Order of two Bloch levels at N in a body-centred cubic lattice with space group I4̄3m

A particle in the infinite continuum has H = −∇² + V, with

V = −3 C₁
C₁ = sin 3x sin 2y sin z + sin 3x sin y sin 2z + cyclic

Lengths are in units of a/2π and energies of (2πħ/a)²/2m, for a cube of side a. Reciprocal vectors G = (h, j, l) have integer entries with h + j + l even, and |G|² = h² + j² + l².

At Bloch vector k = (1/2, 1/2, 0), sector A is even under (x, y, z) → (y, x, z), and odd under (−y, −x, z). Sector B is even under (−x, −y, z) and (−y, −x, z). Bound their lowest levels, E_A and E_B, and Δ = E_B − E_A. “+ cyclic” adds the two images, under x → y → z → x, of all the terms before it in its sum.

Bounds and percentage ranges are rounded outwards (lower limits down, upper ones up), and each term in a sum's upper bound is rounded up. Percentages and bounds on Δ come from the printed numbers.

Term by term V ≥ −(3×6) = −18, and subdividing the cell proves V ≥ v = −9.88.

Sector A has symmetrized waves of kinetic energy 0.5, 2.5, 3.5, …, of which eleven are needed.

function | kinetic energy t | mean square
f₁ = sin(x/2 + y/2) | 0.5 | 1/2
f₂ = sin(5x/2 + 3y/2) sin z + sin(3x/2 + 5y/2) sin z | 9.5 | 1/2
f₃ = sin(5x/2 + y/2) sin 2z + sin(x/2 + 5y/2) sin 2z | 10.5 | 1/2
f₄ = sin(3x/2 + y/2) sin 3z + sin(x/2 + 3y/2) sin 3z | 11.5 | 1/2
f₅ = sin(5x/2 − 3y/2) sin 2z − sin(3x/2 − 5y/2) sin 2z | 12.5 | 1/2
f₆ = sin(7x/2 − 3y/2) sin z − sin(3x/2 − 7y/2) sin z | 15.5 | 1/2
f₇ = sin(5x/2 − y/2) sin 3z − sin(x/2 − 5y/2) sin 3z | 15.5 | 1/2
f₈ = sin(7x/2 − y/2) sin 2z − sin(x/2 − 7y/2) sin 2z | 16.5 | 1/2
f₉ = sin(5x/2 + 3y/2) sin 3z + sin(3x/2 + 5y/2) sin 3z | 17.5 | 1/2
f₁₀ = sin(7x/2 + 3y/2) sin 2z + sin(3x/2 + 7y/2) sin 2z | 18.5 | 1/2
f₁₁ = sin(7x/2 + 5y/2) sin z + sin(5x/2 + 7y/2) sin z | 19.5 | 1/2

C₁f₁ = (1/4) f₂ + (1/4) f₃ + (1/4) f₄ − (1/4) f₅ + (1/4) f₆ + (1/4) f₇ + (1/4) f₈ − (1/4) f₉ − (1/4) f₁₀ − (1/4) f₁₁
Vf₁ = −0.75 f₂ − 0.75 f₃ − 0.75 f₄ + 0.75 f₅ − 0.75 f₆ − 0.75 f₇ − 0.75 f₈ + 0.75 f₉ + 0.75 f₁₀ + 0.75 f₁₁

So f₁ has energy θ = 0.5, and squared couplings (after normalization) w₂ = 0.75² = 0.5625, w₃ = 0.75² = 0.5625, w₄ = 0.75² = 0.5625, w₅ = 0.75² = 0.5625, w₆ = 0.75² = 0.5625, w₇ = 0.75² = 0.5625, w₈ = 0.75² = 0.5625, w₉ = 0.75² = 0.5625, w₁₀ = 0.75² = 0.5625 and w₁₁ = 0.75² = 0.5625. W = V − v is nonnegative with mean 9.88 in f₁, so Cauchy–Schwarz gives W ≥ |Wf₁⟩⟨Wf₁|/⟨f₁, Wf₁⟩ (Aronszajn). This rank-one term lifts the lowest level of −∇² + v from −9.38 to at least E, for any E between that and the next level, −7.38, at which Σ w/(t + v − E) ≤ 9.88²/(E + 9.38) − 9.88. At E = −7.39 the left side is 0.5625/7.01 + 0.5625/8.01 + 0.5625/9.01 + 0.5625/10.01 + 1.125/13.01 + 0.5625/14.01 + 0.5625/15.01 + 0.5625/16.01 + 0.5625/17.01 ≤ 0.081 + 0.071 + 0.063 + 0.057 + 0.087 + 0.041 + 0.038 + 0.036 + 0.034 = 0.508 and the right is at least 39.172, so E_A ≥ −7.39. V averages 0 in f₂, so f₁ + u f₂ has energy (0.5 − 1.5 u + 9.5 u²)/(1 + u²), and u = 0.083 gives E_A ≤ 0.44.

Sector B starts at t = 0.5, 1.5, 1.5, …, of which 13 are needed.

function | t | mean square
g₁ = cos(x/2 + y/2) | 0.5 | 1/2
g₂ = cos(5x/2 + 3y/2) sin z + cos(3x/2 + 5y/2) sin z | 9.5 | 1/2
g₃ = cos(5x/2 + y/2) sin 2z + cos(x/2 + 5y/2) sin 2z | 10.5 | 1/2
g₄ = cos(3x/2 + y/2) sin 3z + cos(x/2 + 3y/2) sin 3z | 11.5 | 1/2
g₅ = cos(5x/2 − 3y/2) sin 2z + cos(3x/2 − 5y/2) sin 2z | 12.5 | 1/2
g₆ = cos(5x/2 − 5y/2) sin z | 13.5 | 1/4
g₇ = cos(3x/2 − 3y/2) sin 3z | 13.5 | 1/4
g₈ = cos(7x/2 − 3y/2) sin z + cos(3x/2 − 7y/2) sin z | 15.5 | 1/2
g₉ = cos(5x/2 − y/2) sin 3z + cos(x/2 − 5y/2) sin 3z | 15.5 | 1/2
g₁₀ = cos(7x/2 − y/2) sin 2z + cos(x/2 − 7y/2) sin 2z | 16.5 | 1/2
g₁₁ = cos(5x/2 + 3y/2) sin 3z + cos(3x/2 + 5y/2) sin 3z | 17.5 | 1/2
g₁₂ = cos(7x/2 + 3y/2) sin 2z + cos(3x/2 + 7y/2) sin 2z | 18.5 | 1/2
g₁₃ = cos(7x/2 + 5y/2) sin z + cos(5x/2 + 7y/2) sin z | 19.5 | 1/2

C₁g₁ = −(1/4) g₂ − (1/4) g₃ − (1/4) g₄ + (1/4) g₅ + (1/2) g₆ + (1/2) g₇ + (1/4) g₈ + (1/4) g₉ + (1/4) g₁₀ − (1/4) g₁₁ − (1/4) g₁₂ − (1/4) g₁₃
Vg₁ = 0.75 g₂ + 0.75 g₃ + 0.75 g₄ − 0.75 g₅ − 1.5 g₆ − 1.5 g₇ − 0.75 g₈ − 0.75 g₉ − 0.75 g₁₀ + 0.75 g₁₁ + 0.75 g₁₂ + 0.75 g₁₃

Here θ = 0.5, and w₂ = 0.75² = 0.5625, w₃ = 0.75² = 0.5625, w₄ = 0.75² = 0.5625, w₅ = 0.75² = 0.5625, w₆ = 1.5²/2 = 1.125, w₇ = 1.5²/2 = 1.125, w₈ = 0.75² = 0.5625, w₉ = 0.75² = 0.5625, w₁₀ = 0.75² = 0.5625, w₁₁ = 0.75² = 0.5625, w₁₂ = 0.75² = 0.5625 and w₁₃ = 0.75² = 0.5625. Now W has mean 9.88, and E = −8.39 lies between −9.38 and −8.38. The sum is 0.5625/8.01 + 0.5625/9.01 + 0.5625/10.01 + 0.5625/11.01 + 2.25/12.01 + 1.125/14.01 + 0.5625/15.01 + 0.5625/16.01 + 0.5625/17.01 + 0.5625/18.01 ≤ 0.071 + 0.063 + 0.057 + 0.052 + 0.188 + 0.081 + 0.038 + 0.036 + 0.034 + 0.032 = 0.652, against 9.88²/0.99 − 9.88 ≥ 88.72, so E_B ≥ −8.39. V averages 0 in g₆, so g₁ + u g₆ has energy (0.5 − 1.5 u + 6.75 u²)/(1 + 0.5 u²), and u = 0.11 gives E_B ≤ 0.42.

So far −8.83 ≤ Δ ≤ 7.81, which leaves the order open. Now let P project on a sector's n functions of least kinetic energy, listed above or not. Ritz's upper bound ignores the rest. Schur's lower bound keeps the couplings to them, but lowers V to −9.88 among them. Aronszajn's lowers W = V + 9.88 ≥ 0 to WP(PWP)⁻¹PW, and also bounds the second level, which Temple's inequality needs.

sector | n | Ritz (upper) | Schur | Aronszajn | Temple | (upper − best lower)/splitting | time
A | 1 | 0.50 | −7.39 | −7.39 | no bound | 3596% | 5 ms
A | 4 | 0.50 | −5.49 | −5.39 | no bound | 2685% | 7 ms
A | 10 | 0.50 | −2.69 | −2.46 | no bound | 1349% | 9 ms
A | 25 | 0.27 | −0.33 | −0.26 | −3.41 | 242% | 15 ms
A | 59 | 0.036 | 0.018 | 0.019 | −0.215 | 7.7% | 34 ms
A | 131 | 0.0280 | 0.0221 | 0.0223 | −0.0950 | 2.6% | 0.1 s
A | 203 | 0.02405 | 0.02325 | 0.02326 | 0.00085 | 0.36% | 0.2 s
B | 1 | 0.50 | −8.39 | −8.39 | no bound | 4052% | 5 ms
B | 3 | 0.50 | −7.39 | −7.39 | no bound | 3596% | 6 ms
B | 9 | 0.50 | −4.59 | −4.42 | no bound | 2242% | 9 ms
B | 23 | 0.44 | −1.43 | −1.13 | no bound | 716% | 14 ms
B | 55 | −0.13 | −0.25 | −0.24 | −2.03 | 50% | 30 ms
B | 124 | −0.185 | −0.199 | −0.199 | −0.676 | 6.4% | 93 ms
B | 233 | −0.1951 | −0.1964 | −0.1964 | −0.2606 | 0.59% | 0.3 s

Hence −0.22045 ≤ Δ ≤ −0.21836, and B is lower. The table's percentages take the splitting as 0.219405. Among all the levels at this k (uncertified), E_A is band 2 and E_B is band 1.

First-order perturbation theory gives Δ = 0, missing the splitting. Second order gives 0.5 − 0.5625/9 − 0.5625/10 − 0.5625/11 − 0.5625/12 − 1.125/15 − 0.5625/16 − 0.5625/17 − 0.5625/18 − 0.5625/19 ≈ 0.079 for A, which is provably too high, by 24% to 26% of |Δ|. For B it gives 0.5 − 0.5625/9 − 0.5625/10 − 0.5625/11 − 0.5625/12 − 2.25/13 − 1.125/15 − 0.5625/16 − 0.5625/17 − 0.5625/18 − 0.5625/19 ≈ −0.094, which is provably too high, by 46% to 47% of |Δ|.

Against E_A ≈ 0.024, at n = 10 the Ritz value, 0.501, is 0.477 too high and the Schur bound, −2.687, is 2.711 too low. The omitted part of the state has mean kinetic energy 13 and mean potential −1.4 (uncertified), where the bound assumes −9.88. Giving every omitted function the least of their kinetic energies, 7.5, makes the Schur bound −4.300, which multiplies its error by 1.6. Using the floor −18 instead makes the Schur bound −10.626, which multiplies its error by 3.9.